The magnetization curve of a spin-(3/2, ½, ½, ½) Heisenberg strip with four sites, one triangle and one hexagon per cell

Each cell n ∈ ℤ has spins aₙ, bₙ, cₙ and dₙ of lengths 3/2, ½, ½ and ½ (ħ = 1), and

H = H₀ − h Sᶻ_total, with H₀ = Σₙ [−2 (aₙ·bₙ + aₙ·cₙ + cₙ·aₙ₊₁ + cₙ·cₙ₊₁) + bₙ·dₙ + dₙ·bₙ₊₁].

Bound M, the ground state's Sᶻ per cell, for h ≥ 0.

Bounds on energies, M and h are rounded outwards (lower ones down, upper ones up). Widths come from the printed bounds.

Let e(h) be the ground-state energy per cell. At h = 0.8, the translates of

K = −2 a₂·b₂ − 2 a₂·c₂ − 2 c₁·a₂ + b₂·d₂ + d₁·b₂ − 2 c₁·c₂ − 0.8 aᶻ₂ − 0.8 bᶻ₂ − 0.4 cᶻ₁ − 0.4 cᶻ₂ − 0.4 dᶻ₁ − 0.4 dᶻ₂

add up to H. The lowest sectors of K begin at −6.584 for total Sᶻ = 1 (26 states), −7.287 for 2 (16), −7.253 for 3 (6) and −6.9 for 4 (1). So e(0.8) ≥ −7.287.

Below, L ≤ e comes in the same way from clusters of up to ten spins, with optimized weights. These are separate certificates, which are not printed, and L(0.8) = −7.2684 improves on the bound from K. A matrix-product state with ⟨H₀⟩ ≤ ε and magnetization m (both rounded safely) gives e ≤ U = ε − hm, rounded up. Reversing all spins shows that M ≥ 0 for h > 0. A ground state at h is a trial state at h′, so (h′ − h)M ≤ U(h) − L(h′), and the best h′ on each side gives the last column. A cluster certificate proves M = 3 for h > 1.425.

h | ε | m | U | L | proved M
0 | −5.6619 | 2 | −5.6619 | −5.692 | within ±2.01
0.2 | −5.6619 | 2 | −6.0619 | −6.077 | 1.84 to 2.02
0.4 | −5.6619 | 2 | −6.4619 | −6.475 | 1.924 to 2.017
0.6 | −5.6619 | 2 | −6.8619 | −6.87 | 1.962 to 2.033
0.8 | −5.6619 | 2 | −7.2619 | −7.2684 | 1.97 to 2.24
1 | −5.3939 | 2.2932 | −7.6871 | −7.708 | 2.09 to 2.48
1.2 | −5.1384 | 2.5257 | −8.1692 | −8.183 | 2.30 to 2.70
1.4 | −4.707 | 2.8538 | −8.7023 | −8.7088 | 2.59 to 2.99
1.6 | −4.5 | 3 | −9.3 | −9.3 | 3

The trial energy −5.6619 − 2h exceeds L(0) by at most 0.0301 and L(0.8) by at most 0.0065, so 2 − 0.0301/h ≤ M ≤ 2 + 0.0065/(0.8 − h) in between. For 0.2 ≤ h ≤ 0.6, this keeps M within 1.84 to 2.04, where 2 is 2/3 of saturation. The trial state at h = 0 has, averaged over n, ⟨aᶻₙ⟩ = 1.476, ⟨bᶻₙ⟩ = 0.449, ⟨cᶻₙ⟩ = 0.495, ⟨dᶻₙ⟩ = −0.420, ⟨aₙ·bₙ⟩ = 0.720, ⟨aₙ·cₙ⟩ = 0.748, ⟨cₙ·aₙ₊₁⟩ = 0.748, ⟨bₙ·dₙ⟩ = −0.365, ⟨dₙ·bₙ₊₁⟩ = −0.365 and ⟨cₙ·cₙ₊₁⟩ = 0.249.

At h = 0.4, the rows 0 and 0.8 give (−5.692 + 6.4619)/0.4 ≤ M ≤ (−6.4619 + 7.2684)/0.4. That interval depends on the cluster (a run of sites in the order a₁, b₁, c₁, d₁, a₂, …) as follows.

best of up to three clusters of each length, by the sum of both L | L(0) | L(0.8) | M(0.4) | width, as a part of saturation | time
c₁…d₂ | −5.758 | −7.287 | 1.75 to 2.07 | 11% | 0.09 s
b₁…d₂ | −5.726 | −7.285 | 1.83 to 2.06 | 7.7% | 0.1 s
a₁…d₂ | −5.713 | −7.283 | 1.87 to 2.06 | 6.3% | 0.4 s
d₁…d₃ | −5.699 | −7.2687 | 1.90 to 2.02 | 4.0% | 1 s
first table (up to 10 spins) | −5.692 | −7.2684 | 1.924 to 2.017 | 3.1% | 2 s

The rounded table can't prove an exactly flat plateau, but it limits how wide one can be. A state of magnetization M has ⟨H₀⟩ ≥ L + hM for every row of the first table. To be a ground state it must lie at or below every trial energy, which is possible only between the fields listed here for chosen values of M.

M | ⟨H₀⟩ ≥ | lowest h | highest h
0 | −5.692 | 0 | (−5.6619 + 5.692)/2 ≤ 0.02
1 | −5.692 | 0 | (−5.6619 + 5.692)/(2 − 1) ≤ 0.04
2 | −5.6684 | 0 | (−5.3939 + 5.6684)/(2.2932 − 2) ≤ 0.94